Two electrons in a row of four wells, in one dimension

Two electrons (ħ = m = 1) move in the continuum on the whole line, in the potential v(x) = −3.5/cosh²(x + 3) − 3/cosh²(x + 1) − 3/cosh²(x − 1) − 3/cosh²(x − 3). They have the softened Coulomb repulsion w(r) = 2/√(r² + 0.0625). E is the lowest singlet, and E′ the lowest triplet.

Bounds, including those on v and orbital energies, are rounded outwards (lower ones down, upper ones up). Gaps come from the printed numbers.

Cutting the line at ±7 with Neumann conditions can only lower E, and v ≥ −0.005 outside. With one or two electrons out there, their repulsion dropped and the rest bounded as below, the energy is at least −3.023 − 0.005 = −3.028 or −2 × 0.005 = −0.010. So a lower bound for |x| < 7 holds on the whole line, up to −3.028.

Inside the cuts, orbitals 1 to 4 have energies of at least −3.023, −2.801, −2.458, −2.080. Dropping w gives E ≥ −2 × 3.023 = −6.046.

A preliminary trial state gives E ≤ −5.22. Bazley's inequality w ≥ P[P(w + c)⁻¹P]⁻¹P − c holds for any projection P and shift c > 0. If P keeps the orbital products with energy under the cutoff −5.22 + c, all others stay at or above −5.22, and a finite matrix gives the bound. For the orbitals (1,1) alone, ⟨w⟩ ≈ 2.325 would become 1/0.5984 − 0.3 ≈ 1.371 at c = 0.3. The cutoff −4.92 keeps six singlets and gives −5.224. The best trial state's main configurations in the first eight orbitals have these uncertified weights.
orbitals | energy | in that matrix's lowest state | in the best trial state
(2,2) | −2 × 2.801 = −5.602 | 0.2836 | 0.2823
(1,1) | −2 × 3.023 = −6.046 | 0.2752 | 0.2735
(1,2) | −3.023 − 2.801 = −5.824 | 0.2287 | 0.2289
(1,3) | −3.023 − 2.458 = −5.481 | 0.2095 | 0.2073
(2,4) | −2.801 − 2.080 = −4.881 | left out | 0.0029
(1,4) | −3.023 − 2.080 = −5.103 | 0.0020 | 0.0021
(3,3) | −2 × 2.458 = −4.916 | left out | 0.0017
all others | – | 0.0010 | 0.0013

Rayleigh–Ritz with walls at ±7 gives upper bounds, and gaps are relative to w's effect, 0.824.
c | cutoff | Neumann states | lower | upper | gap | time
0.3 | −4.92 | 6 | −5.2233 | −5.2168 | 0.79% | 50 ms
2 | −3.22 | 17 | −5.22254 | −5.22236 | 0.022% | 60 ms
5 | −0.22 | 59 | −5.222497 | −5.222461 | 0.0044% | 70 ms
10 | 4.78 | 145 | −5.222488 | −5.222472 | 0.0019% | 90 ms
So −5.222488 ≤ E ≤ −5.222472. Removing one electron leaves one electron in [−3.02238, −3.02237], costing 2.200092 to 2.200118.

The same method encloses the other state.
state | bound without w (inside the cuts) | main orbitals and weight | lower | upper | minus E
lowest triplet | −5.824 | (1,2), 84% | −5.2214105 | −5.2214064 | [0.0010615, 0.0010816]

Other repulsions give:
w | E | E′ − E
0.2/√(r² + 0.0625) | [−5.85517, −5.85515] | [0.10430, 0.10433]
0.5/√(r² + 0.0625) | [−5.68589, −5.68586] | [0.03609, 0.03613]
1/√(r² + 0.0625) | [−5.50463, −5.50460] | [0.00897, 0.00901]
3/√(r² + 0.0625) | [−4.97436, −4.97435] | [0.00017, 0.00020]